# A lower bound that keeps the on-site repulsion, by freezing one spin at a time: 5 electrons in 4 orbitals of CH₂=CH···H···CH₂OH with H1 1.12 Å from C2 and 1.80 Å from C7

The reacting complex CH₂=CH···H···CH₂OH, with H1 1.12 Å from C2 and 1.80 Å from C7, in a straight line. We keep 5 electrons in 4 atom-centred combinations of ROHF/6-31G* orbitals of the doublet, and freeze the other 28. They are 1 = s(H1), 2 = sp(C2→H1), 3 = p(O), 4 = sp(C7). Only the Coulomb integrals (pp|qq) are kept, and the mean field of the others is included in h.

H = Σ h_pq E_pq + ½ Σ (pq|rs) (E_pq E_rs − δ_qr E_ps), where E_pq = a†_p↑ a_q↑ + a†_p↓ a_q↓. It is defined by these rounded integrals, in units of 10 millihartree, with h_pq = h_qp and (pq|rs) = (qp|rs) = (rs|pq). Any others are zero.
h11 = −161, h22 = −151, h33 = −194, h44 = −166, h12 = −42, h13 = 1, h14 = −19, h23 = −1, h24 = 5, h34 = −8
(11|11) = 86, (11|22) = 51, (11|33) = 20, (11|44) = 36, (22|22) = 80, (22|33) = 16, (22|44) = 23, (33|33) = 77, (33|44) = 33, (44|44) = 64

Proved bounds are rounded outwards, gaps and percentages come from the printed bounds, and a number after “at most” is rounded up. Means, estimates and other approximate numbers below are rounded one at a time, so a list of them can miss its exact total in the last digit, and one that shows as zero may just be small.

The aim is to bound the lowest energy E of 5 electrons from below, by an argument whose matrices have only one row for each orbital. Write n1 = E_11, T12 = E_12 + E_21 and so on, and |A|² = A†A.

## A trial state

For an upper bound use a Gutzwiller state ψ. Start from the determinant with these molecular orbitals, given as unnormalized combinations of orbitals 1 to 4:
two electrons in each of (16, 20, 0, 5) and (0, −1, 20, 5)
one up electron in (1, −6, −5, 20)
Expand it in occupations of the original orbitals, and multiply each term by g_p for every doubly occupied p, with g = (0.95, 0.7, 0.85, 0.7).
Summing exactly over its 24 determinants gives, for the occupations and the main hops,
⟨n1⟩ ≈ 0.92, ⟨n2⟩ ≈ 1.10, ⟨n3⟩ ≈ 1.96, ⟨n4⟩ ≈ 1.03, ⟨T12⟩ ≈ 1.89, ⟨T14⟩ ≈ 0.50, ⟨T24⟩ ≈ −0.05, ⟨T34⟩ ≈ 0.41
The one-electron part of H has the mean −956.03 and the repulsion 337.98, both rounded up, so E ≤ −618.05.

## Dropping the fluctuations

Measure the charges from round values near their means, δn = n − (0.9, 1.1, 2, 1), and let W = ½ Σ (pp|qq) δn_p δn_q, summed over all p and q. Then
H − W = −514.62 + 5.5 n1 − 2.1 n2 − 9.9 n3 − 10.3 n4 − 42 T12 + T13 − 19 T14 − T23 + 5 T24 − 8 T34
Call the matrix of this one-electron operator F. Its eigenvalues, rounded down and checked exactly, are −43.47, −18.29, −4.33 and 49.27. The Coulomb matrix (pp|qq) is positive definite, so dropping W and filling the lowest levels gives Onsager's bound, E ≥ −514.62 − 2·43.47 − 2·18.29 − 4.33 = −642.47.

That is about 24.42 below the upper bound, and ⟨W⟩ in ψ accounts for 16.07 of it, because hopping keeps the charges fluctuating:
⟨δn1²⟩ ≈ 0.41, ⟨δn2²⟩ ≈ 0.40, ⟨δn3²⟩ ≈ 0.04, ⟨δn4²⟩ ≈ 0.10

## How much on-site repulsion can be kept

The next argument can handle on-site terms ½ u_p δn_p², so take as much of them out of W as leaves the rest a sum of squares. Then Σ u_p c_p² can't exceed Σ (pp|qq) c_p c_q for any charges c that add up to zero. The tightest limits from moving one charge between two orbitals, along with the tightest for each orbital, are
u1 + u2 ≤ 64, u1 + u4 ≤ 78, u3 + u4 ≤ 75
W is smallest on a pattern of charges near c = (2, −1, 1, −2), which gives the limit 4 u1 + u2 + u3 + 4 u4 ≤ 273.
Each unit of u_p gains about ½ ⟨δn_p²⟩, and the estimates here use unrounded values. Equal values can go up to about 27.0, for an estimated gain of 12.8. By this estimate, it is better to spend where the fluctuation is largest for its coefficient in these limits. Within the limits from every possible c, we maximize a weighted sum of the √(u_p + ū), where ū is the limit for equal values. We try weighting by the fluctuations, and then by how fast each u_p raises the next argument's bound, and keep the u with the higher bound. Tuning numerically gives
u = (18, 42, 13, 32), with an estimated gain of 13.8.
With these values, the rest of W is smallest on a pattern of charges near c = (3, −3, 1, −1), which gives the limit 9 u1 + 9 u2 + u3 + u4 ≤ 597.
The δn add up to zero, so eliminate δn4 from W′ = W − ½ Σ u_p δn_p² and complete the square in each of the others in turn. The weights are about 14, 1.7 and 3.5, all positive, so W′ ≥ 0, and dropping it leaves a Hubbard model.

## Freezing one spin at a time

Let z_p = n_p − 1 and s_pσ = 2 a†_pσ a_pσ − 1, which is ±1. Then ½ u_p z_p² = Δ_p (1 + s_p↑ s_p↓), with Δ = u/4. Following Langer and Mattis, give half of this interaction to each spin. The up electrons then move in a potential ±Δ_p that the down electrons set:
K↑ = Σ M_pq (a†_p↑ a_q↑ − ½ δ_pq), with M_pq = f_pq + δ_pq Δ_p s_p↓,
and likewise for K↓. Off the diagonal, f = F. On it, f_pp = F_pp − u_p z̄_p − μ − v_p, where z̄ = z − δn is roughly the mean of z, and μ is a chemical potential, which is tuned, and usually puts zero between the filled and empty eigenvalues of f, or near a half-filled one. The terms v_p z_p are held back to cancel ones that the squares will produce, so v is adjusted to match those, both before and after the squares are rounded. Take
Δ = (4.5, 10.5, 3.25, 8)
z̄ = (−0.1, 0.1, 1, 0)
μ = −6
v = (0.6, −1.1, −2.6, −2.2)
Then f has the diagonal (12.7, 0.8, −14.3, −2.1). The constant gains tr F + Σ Δ + ½ Σ u z̄² + μ Σ z, and becomes −514.62 − 16.8 + 26.25 + 6.8 − 6 = −504.37. So
H ≥ K↑ + K↓ − 504.37 + 0.6 z1 − 1.1 z2 − 2.6 z3 − 2.2 z4

For two vectors χ and φ, let C = Σ χ_p a_p↑ and B = Σ (Mφ)_p a_p↑. The s_p↓ commute with every a_q↑, so B†B + BB† is just |Mφ|², and the terms with six fermion operators cancel between these two squares:
|wC + B|² + |wC† − B†|² = w² |χ|² + |Mφ|² + w ([C†, B] + [B†, C])
If the χ and φ run over dual bases, the commutators add up to 4K↑. Since s² = 1, |Mφ|² = φ·Qφ + 2 Σ Δ_p φ_p (fφ)_p s_p↓, where Q = f² + Δ². So, dividing by 4w and adding the two spins,
K↑ + K↓ ≥ −Σ (w |χ|² + φ·Qφ/w)/2 − Σ r_p z_p, with r_p = Δ_p Σ φ_p (fφ)_p/w,
where the unlabelled sums run over the basis, and each member has its own w > 0. Call the first sum the cost. The lower triangle of Q, rounded, is
1: 2308
2: −663, 1901
3: 192, −69, 281
4: −419, 800, 107, 518

## Choosing the basis

The simplest choice makes χ = φ each orbital in turn, with w = √Q_pp. The cost is then about 48.0 + 43.6 + 16.8 + 22.8 = 131.2, which would give about −635.6 if the terms in z still cancelled. That wastes the off-diagonal part of Q. Replacing the basis vector φ⁽ᵏ⁾ by φ⁽ᵏ⁾ − x φ⁽ʲ⁾, and χ⁽ʲ⁾ by χ⁽ʲ⁾ + x χ⁽ᵏ⁾, keeps the bases dual. To second order it is best at x = Q_jk/(w_j (w_j + w_k)), where it gains Q_jk²/(2 w_j w_k (w_j + w_k)). These are the pairs with a Q_jk that is not rounded to zero, or the twelve largest if there are more, worked out from the unrounded Q.

| j, k | x | estimated gain |
| --- | --- | --- |
| 1, 2 | −0.15 | 1.15 |
| 1, 3 | 0.06 | 0.35 |
| 1, 4 | −0.12 | 1.14 |
| 2, 3 | −0.03 | 0.05 |
| 2, 4 | 0.28 | 4.85 |
| 3, 4 | 0.16 | 0.38 |

No basis can bring the cost below the trace of √Q, which is about 120.8. That is reached when Σ w χχᵀ = √Q, so take the χ from completing squares in √Q, which to first order gives the x above. We choose the basis before the last adjustment of v, and so with a Q slightly different from the one shown. The dual vectors φ form a triangular matrix. Round it to one decimal, move entries below its diagonal by 0.1 where that lowers the cost, and drop those that gain almost nothing. The χ are then the exact duals of the φ, and are shown rounded. Each w is near √(φ·Qφ/|χ|²), and each cost (w |χ|² + φ·Qφ/w)/2 is rounded up.

| φ | χ | φ·Qφ | w | cost |
| --- | --- | --- | --- | --- |
| (1, 0, 0, 0) | (1, −0.1, 0.1, −0.1) | 2308 | 47 | 48.76 |
| (0.1, 1, 0, 0) | (0, 1, 0, 0.3) | 1791.4 | 41 | 44.2 |
| (−0.1, 0, 1, 0) | (0, 0, 1, 0.3) | 265.65 | 16 | 17.03 |
| (0.1, −0.3, −0.3, 1) | (0, 0, 0, 1) | 126 | 11 | 11.23 |

They give r ≈ (0.55, −1.12, −2.63, −2.25). Since |z_p| ≤ 1, what is left of Σ (v_p − r_p) z_p is at least −0.15. Hence
E ≥ −504.37 − 48.76 − 44.2 − 17.03 − 11.23 − 0.15 = −625.74
which closes 69% of the gap between Onsager's bound and the upper bound.

## Where the slack is

The lower bound is at most 7.69 below the upper bound. Evaluating each nonnegative part in ψ shows where that slack lies.

| part | slack |
| --- | --- |
| W′, the repulsion that was dropped | 2.26 |
| the squares of the first row | 1.08 |
| the squares of the second row | 0.24 |
| the squares of the third row | 1.32 |
| the squares of the fourth row | 2.57 |
| rounding, and the leftover terms in z | 0.21 |
| rounding of the total and of the rows above | 0.01 |

## Result

So −625.74 ≤ E ≤ −618.05 is proved for this Hamiltonian. The window is 7.69 wide (about 77 millihartree). Diagonalizing in floating point gives E ≈ −618.19, which isn't part of the proof.

# The same method for 5 electrons in 4 orbitals of CH₂=CH···H···CH₂OH with H1 1.48 Å from C2 and 1.21 Å from C7

The reacting complex CH₂=CH···H···CH₂OH, with H1 1.48 Å from C2 and 1.21 Å from C7, in a straight line. We keep 5 electrons in 4 atom-centred combinations of ROHF/6-31G* orbitals of the doublet, and freeze the other 28. They are 1 = s(H1), 2 = sp(C2), 3 = sp(C7), 4 = p(O). Only the Coulomb integrals (pp|qq) are kept, and the mean field of the others is included in h.

H = Σ h_pq E_pq + ½ Σ (pq|rs) (E_pq E_rs − δ_qr E_ps), where E_pq = a†_p↑ a_q↑ + a†_p↓ a_q↓. It is defined by these rounded integrals, in units of 10 millihartree, with h_pq = h_qp and (pq|rs) = (qp|rs) = (rs|pq). Any others are zero.
h11 = −172, h22 = −141, h33 = −182, h44 = −199, h12 = −28, h13 = −38, h14 = 2, h23 = 5, h34 = −9
(11|11) = 89, (11|22) = 42, (11|33) = 49, (11|44) = 24, (22|22) = 66, (22|33) = 25, (22|44) = 17, (33|33) = 76, (33|44) = 33, (44|44) = 77

The aim is to bound the lowest energy E of 5 electrons from below, by an argument whose matrices have only one row for each orbital.

## A trial state

For an upper bound use a Gutzwiller state ψ. Start from the determinant with these molecular orbitals, given as unnormalized combinations of orbitals 1 to 4:
two electrons in each of (18, 15, 20, 0) and (−1, −2, 2, 20)
one up electron in (−1, 20, −14, 4)
Expand it in occupations of the original orbitals, and multiply each term by g_p for every doubly occupied p, with g = (0.95, 0.6, 0.7, 0.85).
Summing exactly over its 24 determinants gives, for the occupations and the main hops,
⟨n1⟩ ≈ 0.88, ⟨n2⟩ ≈ 1.04, ⟨n3⟩ ≈ 1.10, ⟨n4⟩ ≈ 1.98, ⟨T12⟩ ≈ 1.02, ⟨T13⟩ ≈ 1.64, ⟨T23⟩ ≈ 0.10, ⟨T34⟩ ≈ 0.26
The one-electron part of H has the mean −985.247 and the repulsion 356.512, both rounded up, so E ≤ −628.73.

## Dropping the fluctuations

Measure the charges from round values near their means, δn = n − (0.9, 1, 1.1, 2), and let W = ½ Σ (pp|qq) δn_p δn_q, summed over all p and q. Then
H − W = −532.635 + 7.5 n1 − 8.7 n2 − 1.3 n3 − 8.6 n4 − 28 T12 − 38 T13 + 2 T14 + 5 T23 − 9 T34
Its eigenvalues, rounded down and checked exactly, are −43.61, −15.27, −4.48 and 52.24. The Coulomb matrix (pp|qq) is positive definite, so dropping W and filling the lowest levels gives Onsager's bound, E ≥ −532.635 − 2·43.61 − 2·15.27 − 4.48 = −654.875.

That is about 26.15 below the upper bound, and ⟨W⟩ in ψ accounts for 17.93 of it, because hopping keeps the charges fluctuating:
⟨δn1²⟩ ≈ 0.42, ⟨δn2²⟩ ≈ 0.19, ⟨δn3²⟩ ≈ 0.36, ⟨δn4²⟩ ≈ 0.02

## How much on-site repulsion can be kept

The next argument can handle on-site terms ½ u_p δn_p², so take as much of them out of W as leaves the rest a sum of squares. Then Σ u_p c_p² can't exceed Σ (pp|qq) c_p c_q for any charges c that add up to zero. The tightest limits from moving one charge between two orbitals, along with the tightest for each orbital, are
u1 + u2 ≤ 71, u1 + u3 ≤ 67, u3 + u4 ≤ 87
W is smallest on a pattern of charges near c = (2, −1, −2, 1), which gives the limit 4 u1 + u2 + 4 u3 + u4 ≤ 273.
Equal values can go up to about 27.2, for an estimated gain of 13.4. Tuning numerically gives
u = (15, 48, 40, 0), with an estimated gain of 14.9.
The δn add up to zero, so eliminate δn4 from W′ = W − ½ Σ u_p δn_p² and complete the square in each of the others in turn. The weights are about 52, 0.97 and 0.37, all positive, so W′ ≥ 0, and dropping it leaves a Hubbard model.

## Freezing one spin at a time

Take
Δ = (3.75, 12, 10, 0)
z̄ = (−0.1, 0, 0.1, 1)
μ = −2
v = (0.1, −3.5, −2.3, 0)
Then f has the diagonal (10.9, −3.2, −1, −6.6). The constant gains tr F + Σ Δ + ½ Σ u z̄² + μ Σ z, and becomes −532.635 − 11.1 + 25.75 + 0.275 − 2 = −519.71. So
H ≥ K↑ + K↓ − 519.71 + 0.1 z1 − 3.5 z2 − 2.3 z3

The lower triangle of Q, rounded, is
1: 2365
2: −406, 963
3: −534, 1043, 1651
4: 351, −101, −8, 129

## Choosing the basis

The simplest choice makes χ = φ each orbital in turn, with w = √Q_pp. The cost is then about 48.6 + 31.0 + 40.6 + 11.3 = 131.5, which would give about −651.2 if the terms in z still cancelled. That wastes the off-diagonal part of Q. These are the pairs with a Q_jk that is not rounded to zero, or the twelve largest if there are more, worked out from the unrounded Q.

| j, k | x | estimated gain |
| --- | --- | --- |
| 1, 2 | −0.10 | 0.68 |
| 1, 3 | −0.12 | 0.81 |
| 1, 4 | 0.12 | 1.86 |
| 2, 3 | 0.47 | 6.02 |
| 2, 4 | −0.08 | 0.34 |
| 3, 4 | 0.00 | 0.00 |

No basis can bring the cost below the trace of √Q, which is about 119.2. That is reached when Σ w χχᵀ = √Q, so take the χ from completing squares in √Q, which to first order gives the x above.

| φ | χ | φ·Qφ | w | cost |
| --- | --- | --- | --- | --- |
| (1, 0, 0, 0) | (1, −0.1, −0.16, 0.094) | 2365 | 48 | 49.71 |
| (0.1, 1, 0, 0) | (0, 1, 0.6, −0.04) | 905.77 | 26 | 35.12 |
| (0.1, −0.6, 1, 0) | (0, 0, 1, 0.1) | 711.6 | 27 | 26.82 |
| (−0.1, 0.1, −0.1, 1) | (0, 0, 0, 1) | 66.1 | 8.1 | 8.14 |

They give r ≈ (0.096, −3.575, −2.321, 0.000). Since |z_p| ≤ 1, what is left of Σ (v_p − r_p) z_p is at least −0.1. Hence
E ≥ −519.71 − 49.71 − 35.12 − 26.82 − 8.14 − 0.1 = −639.6
which closes 58% of the gap between Onsager's bound and the upper bound.

## Where the slack is

The lower bound is at most 10.87 below the upper bound.

| part | slack |
| --- | --- |
| W′, the repulsion that was dropped | 3.05 |
| the squares of the first row | 1.10 |
| the squares of the second row | 2.01 |
| the squares of the third row | 3.13 |
| the squares of the fourth row | 1.45 |
| rounding, and the leftover terms in z | 0.13 |

## Result

So −639.60 ≤ E ≤ −628.73 is proved for this Hamiltonian. The window is 10.87 wide (about 109 millihartree). Diagonalizing in floating point gives E ≈ −628.92, which isn't part of the proof.

# The same method for 5 electrons in 4 orbitals of CH₂=CH···H···CH₂OH with H1 2.37 Å from C2 and 1.10 Å from C7

The reacting complex CH₂=CH···H···CH₂OH, with H1 2.37 Å from C2 and 1.10 Å from C7, in a straight line. We keep 5 electrons in 4 atom-centred combinations of ROHF/6-31G* orbitals of the doublet, and freeze the other 28. They are 1 = s(H1), 2 = sp(C7→H1), 3 = p(O), 4 = sp(C2). Only the Coulomb integrals (pp|qq) are kept, and the mean field of the others is included in h.

H = Σ h_pq E_pq + ½ Σ (pq|rs) (E_pq E_rs − δ_qr E_ps), where E_pq = a†_p↑ a_q↑ + a†_p↓ a_q↓. It is defined by these rounded integrals, in units of 10 millihartree, with h_pq = h_qp and (pq|rs) = (qp|rs) = (rs|pq). Any others are zero.
h11 = −163, h22 = −181, h33 = −197, h44 = −118, h12 = −41, h13 = 2, h14 = −9, h23 = −9, h24 = 4
(11|11) = 83, (11|22) = 50, (11|33) = 24, (11|44) = 28, (22|22) = 80, (22|33) = 33, (22|44) = 19, (33|33) = 77, (33|44) = 14, (44|44) = 61

The aim is to bound the lowest energy E of 5 electrons from below, by an argument whose matrices have only one row for each orbital.

## A trial state

For an upper bound use a Gutzwiller state ψ. Start from the determinant with these molecular orbitals, given as unnormalized combinations of orbitals 1 to 4:
two electrons in each of (19, 20, 0, 2) and (−1, 1, 20, −1)
one up electron in (1, −3, 1, 20)
Expand it in occupations of the original orbitals, and multiply each term by g_p for every doubly occupied p, with g = (0.8, 0.85, 0.8, 0.6).
Summing exactly over its 24 determinants gives, for the occupations and the main hops,
⟨n1⟩ ≈ 0.94, ⟨n2⟩ ≈ 1.09, ⟨n3⟩ ≈ 1.99, ⟨n4⟩ ≈ 0.99, ⟨T12⟩ ≈ 1.93, ⟨T14⟩ ≈ 0.25, ⟨T23⟩ ≈ 0.20
The one-electron part of H has the mean −941.747 and the repulsion 331.182, both rounded up, so E ≤ −610.56.

## Dropping the fluctuations

Measure the charges from round values near their means, δn = n − (0.9, 1.1, 2, 1), and let W = ½ Σ (pp|qq) δn_p δn_q, summed over all p and q. Then
H − W = −505.915 + 1.2 n1 − 3 n2 − 9.6 n3 − 13.4 n4 − 41 T12 + 2 T13 − 9 T14 − 9 T23 + 4 T24
Its eigenvalues, rounded down and checked exactly, are −43.12, −15.22, −9.29 and 42.8. The Coulomb matrix (pp|qq) is positive definite, so dropping W and filling the lowest levels gives Onsager's bound, E ≥ −505.915 − 2·43.12 − 2·15.22 − 9.29 = −631.885.

That is about 21.33 below the upper bound, and ⟨W⟩ in ψ accounts for 13.86 of it, because hopping keeps the charges fluctuating:
⟨δn1²⟩ ≈ 0.41, ⟨δn2²⟩ ≈ 0.41, ⟨δn3²⟩ ≈ 0.01, ⟨δn4²⟩ ≈ 0.02

## How much on-site repulsion can be kept

The next argument can handle on-site terms ½ u_p δn_p², so take as much of them out of W as leaves the rest a sum of squares. Then Σ u_p c_p² can't exceed Σ (pp|qq) c_p c_q for any charges c that add up to zero. The tightest limits from moving one charge between two orbitals, along with the tightest for each orbital, are
u1 + u2 ≤ 63, u1 + u4 ≤ 88, u2 + u3 ≤ 91
W is smallest on a pattern of charges near c = (−3, 3, −1, 1), which gives the limit 9 u1 + 9 u2 + u3 + u4 ≤ 569.
Equal values can go up to about 28.4, for an estimated gain of 12.0. Tuning numerically gives
u = (28, 30, 0, 25), with an estimated gain of 12.0.
With these values, the rest of W is smallest on a pattern of charges near c = (4, −4, 1, −1), which gives the limit 16 u1 + 16 u2 + u3 + u4 ≤ 974.
The δn add up to zero, so eliminate δn4 from W′ = W − ½ Σ u_p δn_p² and complete the square in each of the others in turn. The weights are about 18, 2.3 and 9.9, all positive, so W′ ≥ 0, and dropping it leaves a Hubbard model.

## Freezing one spin at a time

Take
Δ = (7, 7.5, 0, 6.25)
z̄ = (−0.1, 0.1, 1, 0)
μ = −8
v = (0.7, −1.1, 0, −2.8)
Then f has the diagonal (11.3, 3.1, −1.6, −2.6). The constant gains tr F + Σ Δ + ½ Σ u z̄² + μ Σ z, and becomes −505.915 − 24.8 + 20.75 + 0.29 − 8 = −517.675. So
H ≥ K↑ + K↓ − 517.675 + 0.7 z1 − 1.1 z2 − 2.8 z4

The lower triangle of Q, rounded, is
1: 1943
2: −644, 1844
3: 388, −96, 88
4: −242, 371, −54, 143

## Choosing the basis

The simplest choice makes χ = φ each orbital in turn, with w = √Q_pp. The cost is then about 44.1 + 42.9 + 9.4 + 12.0 = 108.4, which would give about −626.1 if the terms in z still cancelled. That wastes the off-diagonal part of Q. These are the pairs with a Q_jk that is not rounded to zero, or the twelve largest if there are more, worked out from the unrounded Q.

| j, k | x | estimated gain |
| --- | --- | --- |
| 1, 2 | −0.17 | 1.26 |
| 1, 3 | 0.16 | 3.42 |
| 1, 4 | −0.10 | 0.99 |
| 2, 3 | −0.04 | 0.22 |
| 2, 4 | 0.16 | 2.44 |
| 3, 4 | −0.27 | 0.61 |

No basis can bring the cost below the trace of √Q, which is about 97.8. That is reached when Σ w χχᵀ = √Q, so take the χ from completing squares in √Q, which to first order gives the x above.

| φ | χ | φ·Qφ | w | cost |
| --- | --- | --- | --- | --- |
| (1, 0, 0, 0) | (1, −0.2, 0.2, −0.1) | 1942.7 | 42 | 46.02 |
| (0.2, 1, 0, 0) | (0, 1, 0, 0.2) | 1664 | 40 | 41.6 |
| (−0.2, 0, 1, 0) | (0, 0, 1, −0.3) | 9.9 | 3 | 3.29 |
| (0, −0.2, 0.3, 1) | (0, 0, 0, 1) | 55.1 | 7.4 | 7.43 |

They give r ≈ (0.65, −1.09, 0.00, −2.87). Since |z_p| ≤ 1, what is left of Σ (v_p − r_p) z_p is at least −0.13. Hence
E ≥ −517.675 − 46.02 − 41.6 − 3.29 − 7.43 − 0.13 = −616.145
which closes 74% of the gap between Onsager's bound and the upper bound.

## Where the slack is

The lower bound is at most 5.59 below the upper bound.

| part | slack |
| --- | --- |
| W′, the repulsion that was dropped | 1.83 |
| the squares of the first row | 0.55 |
| the squares of the second row | 0.47 |
| the squares of the third row | 1.18 |
| the squares of the fourth row | 1.41 |
| rounding, and the leftover terms in z | 0.14 |
| rounding of the total and of the rows above | 0.01 |

## Result

So, rounding outwards, −616.15 ≤ E ≤ −610.56 is proved for this Hamiltonian. The window is 5.59 wide (about 56 millihartree). Diagonalizing in floating point gives E ≈ −610.68, which isn't part of the proof.